Choosing moments to bound the energy of a 10-site piece of the triangular lattice in the attractive Hubbard model

The sites, with one orbital each, lie on a triangular grid:

   1   2   3
 4   5   6   7
   8   9  10

The 19 nearest-neighbour bonds are 1–2–3, 4–5–6–7, 8–9–10, 1–4, 1–5, 2–5, 2–6, 3–6, 3–7, 4–8, 5–8, 5–9, 6–9, 6–10 and 7–10. The Hamiltonian is H = −t Σ hᵢⱼ + U Σ nᵢ↑nᵢ↓, where hᵢⱼ = Σσ (c†ᵢσ cⱼσ + h.c.) hops along a bond. Here t = 1 and U = −6, so energies are in units of t.

E₀ is the lowest energy of this finite lattice model with 10 electrons. Which of 11 families of constraints raise a lower bound on it most cheaply?

Bounds are rounded outwards (lower ones down, upper ones up), and in the table of candidates, shares between 1.5% and 2% are rounded down. Unless stated otherwise, gaps and percentages come from the printed numbers.

The one-electron levels are −4.116, −2.303, −1.414, −0.196, 0, 1.139, 1.303, 1.414, 2 and 2.173, so 10 free electrons close a shell below a gap of 1.139, at a total of −16.06. With the interaction, the best determinant found gives E₀ ≤ −34.7294, and a Lanczos vector of spin 0 over 63,504 determinants gives E₀ ≤ −36.5307. Their difference, 1.8013, serves as the correlation energy.

A ground state makes the matrix ⟨A†B⟩ positive semidefinite for A, B in any list of operators, and has ⟨A†(Σnᵢ − 10)⟩ = 0, so the least ⟨H⟩ under these conditions is a lower bound. The first list has 1, cᵢσ, nᵢ, nᵢ↑nᵢ↓, cᵢ↑cᵢ↓, the spins Sᵢ and their adjoints. Averaging over spin rotations and the four permutations of the sites that preserve H leaves 114 unknown moments, and the bound is −46.0586, which up to rounding is the free value plus U for five pairs. No state has the optimal moments found. They make site 5 empty, single and double with probabilities p₀ = 0.657, p₁ = 0.000 and p₂ = 0.343, for which Cauchy–Schwarz limits √(⟨h₁₅⟩² + ⟨h₂₅⟩² + ⟨h₄₅⟩² + ⟨h₅₆⟩² + ⟨h₅₈⟩² + ⟨h₅₉⟩²) to √(8p₁)(√p₀ + √p₂) = 0.00, yet they have √(0.777² + 0.866² + 0.582² + 0.522² + 0.777² + 0.866²) = 1.82.

At site 1 the equations of motion are
  [c₁↑, H] = −c₂↑ − c₄↑ − c₅↑ − 6n₁↓c₁↑,
  [n₁↓c₁↑, H] = −6n₁↓c₁↑ − (n₁↓c₂↑ − S⁻₁c₂↓ + c†₂↓c₁↑c₁↓) − (n₁↓c₄↑ − S⁻₁c₄↓ + c†₄↓c₁↑c₁↓) − (n₁↓c₅↑ − S⁻₁c₅↓ + c†₅↓c₁↑c₁↓).
They suggest some of these 11 candidates, each taken together with adjoints, spin-rotated images and i ↔ j:
- Hubbard operators: nᵢ↓cᵢ↑ on the 10 sites
- spin-flip hops: c†ᵢ↑cⱼ↓ on the 19 bonds
- triplet pairs: cᵢ↑cⱼ↑ on the 19 bonds
- charge-dressed electrons: nᵢcⱼ↑ on the 19 bonds
- pair-dressed holes: c†ⱼ↓cᵢ↑cᵢ↓ on the 19 bonds
- spin twists: Sᵢ×Sⱼ on the 19 bonds
- spin-dressed Hubbard operators: Sᶻᵢ(nⱼ↓ − ½)cⱼ↑ + S⁻ᵢ(nⱼ↑ − ½)cⱼ↓ on the 19 bonds
- distant pair dressings: c†ₖ↓cᵢ↑cᵢ↓ on the 19 pairs i, k two bonds apart
- distant hops: c†ᵢσ cₖσ′ on the 19 pairs i, k two bonds apart
- two-site density matrices: ρ ⪰ 0 on the 19 bonds
- three-site density matrices: ρ ⪰ 0 on the 40 connected triples

Each round tries every candidate left. The table gives the share of the remaining gap that it closes, and in brackets the moments that it adds. Of those that close at least 2% and a third of the round's largest share, the best per added moment is kept. A row ends when its family is kept. We stop after six rounds. Figures for sets whose bounds aren't printed use unrounded values.

candidate | round 1 | round 2 | round 3 | round 4 | round 5 | round 6
Hubbard operators | 83% (42)
spin-flip hops | 51% (151) | 0% (140) | 0% (132) | 0% (114) | 0% (114) | <0.1% (80)
triplet pairs | 0% (50) | 0% (50) | 0% (50) | 0% (50) | 0% (50) | 0% (32)
charge-dressed electrons | 0% (261) | 46% (308)
pair-dressed holes | 0% (251) | 18% (319) | 44% (530)
spin twists | 0% (50) | 0% (50) | 0% (50) | 0% (50) | 0% (50) | 0% (50)
spin-dressed Hubbard operators | 17% (302) | 14% (317) | 8% (605) | 2% (853) | 2% (1117)
distant pair dressings | 0% (249) | 7% (316) | 23% (595) | 25% (733)
distant hops | 17% (305) | 0% (294) | 0.1% (253) | 1% (253) | 1.9% (201) | 2% (170)
two-site density matrices | 33% (17) | 0% (0) | 0% (0) | 0% (0) | 0% (0) | 0% (0)
three-site density matrices | 67% (789) | 17% (754) | 7% (626) | 3% (495) | 1% (479) | 2% (248)

round | added | moments | largest block | seconds for the kept set | E₀ ≥ | gap/correlation energy
1 | Hubbard operators | 156 | 8 | 0.04 | −38.1528 | 90%
2 | charge-dressed electrons | 464 | 19 | 0.2 | −37.4112 | 49%
3 | pair-dressed holes | 994 | 30 | 0.7 | −37.0210 | 27%
4 | distant pair dressings | 1727 | 41 | 3.1 | −36.9005 | 21%
5 | spin-dressed Hubbard operators | 2844 | 52 | 12 | −36.8925 | 20%
6 | distant hops | 3014 | 52 | 15 | −36.8851 | 20%

The charge-dressed electrons work together with the Hubbard operators: they raise the bound by under 0.001 in round 1, but by 0.7416 in round 2. Once the Hubbard operators are in, the gain from three-site density matrices falls from 6.357 to 0.277. Leaving one family out of the final set multiplies its gap by 14 (Hubbard operators), 2.6 (charge-dressed electrons), 1.64 (pair-dressed holes), 1.34 (distant pair dressings), 1.02 (spin-dressed Hubbard operators) and 1.02 (distant hops).

Here are some uncertified moments of the optima found, beside the symmetry-averaged trial state's.

moment | round 1 | round 2 | round 6 | trial state
⟨n₁⟩ | 1.069 | 1.127 | 1.129 | 1.142
⟨n₂⟩ | 1.038 | 0.968 | 1.007 | 1.020
⟨n₄⟩ | 1.056 | 1.085 | 1.103 | 1.092
⟨n₅⟩ | 0.767 | 0.692 | 0.631 | 0.603
⟨n₁↑n₁↓⟩ | 0.473 | 0.495 | 0.492 | 0.499
⟨n₂↑n₂↓⟩ | 0.443 | 0.396 | 0.413 | 0.419
⟨n₄↑n₄↓⟩ | 0.466 | 0.476 | 0.481 | 0.476
⟨n₅↑n₅↓⟩ | 0.292 | 0.243 | 0.211 | 0.196
⟨h₁₂⟩ | 0.713 | 0.702 | 0.666 | 0.630
⟨h₁₄⟩ | 0.748 | 0.738 | 0.711 | 0.694
⟨h₁₅⟩ | 0.617 | 0.566 | 0.579 | 0.569
⟨h₂₅⟩ | 0.607 | 0.637 | 0.623 | 0.611
⟨h₄₅⟩ | 0.579 | 0.501 | 0.503 | 0.492

The mean occupations per one-electron orbital, each rounded on its own, are:

level | round 1 | round 2 | round 6 | trial state
−4.116 | 1.940 | 1.881 | 1.851 | 1.847
−2.303 | 1.865 | 1.799 | 1.784 | 1.759
−1.414 | 1.775 | 1.728 | 1.727 | 1.700
−0.196 | 1.349 | 1.421 | 1.448 | 1.394
0.000 | 1.266 | 1.410 | 1.431 | 1.395
1.139 | 0.476 | 0.541 | 0.398 | 0.394
1.303 | 0.456 | 0.532 | 0.474 | 0.511
1.414 | 0.433 | 0.452 | 0.435 | 0.497
2.000 | 0.212 | 0.115 | 0.189 | 0.204
2.173 | 0.226 | 0.122 | 0.264 | 0.298

With the multipliers checked in interval arithmetic, the families kept give −36.8851 ≤ E₀ ≤ −36.5307. For other values of U, here is the bracket with the first list and Hubbard operators, and the share of it that one more family closes.

U | −8 | −2 | 1 | 2 | 4 | 8 | 16
E₀ ≤ | −45.190 | −21.746 | −13.621 | −11.445 | −7.882 | −4.261 | −2.305
E₀ ≥ | −46.929 | −22.232 | −13.786 | −12.058 | −9.674 | −6.876 | −4.216
spin-flip hops | 0% | 0% | 0% | 0% | 0% | 0% | 0%
triplet pairs | 0% | 0% | 0% | 0% | 0% | 0% | 0%
charge-dressed electrons | 50% | 38% | 30% | 24% | 17% | 16% | 16%
pair-dressed holes | 20% | 14% | 10% | 8% | 5% | 4% | 4%
spin twists | 0% | 0% | 0% | 0% | 0% | 0% | 0%
spin-dressed Hubbard operators | 13% | 19% | 20% | 20% | 19% | 28% | 57%
distant pair dressings | 6% | 10% | 7% | 4% | 2% | 1% | 0.1%
distant hops | 0% | 0% | 0% | 0% | 0% | 0% | 0%
two-site density matrices | <0.1% | 0% | 0% | 0% | 0% | 0.3% | 2%
three-site density matrices | 20% | 8% | 6% | 8% | 13% | 21% | 31%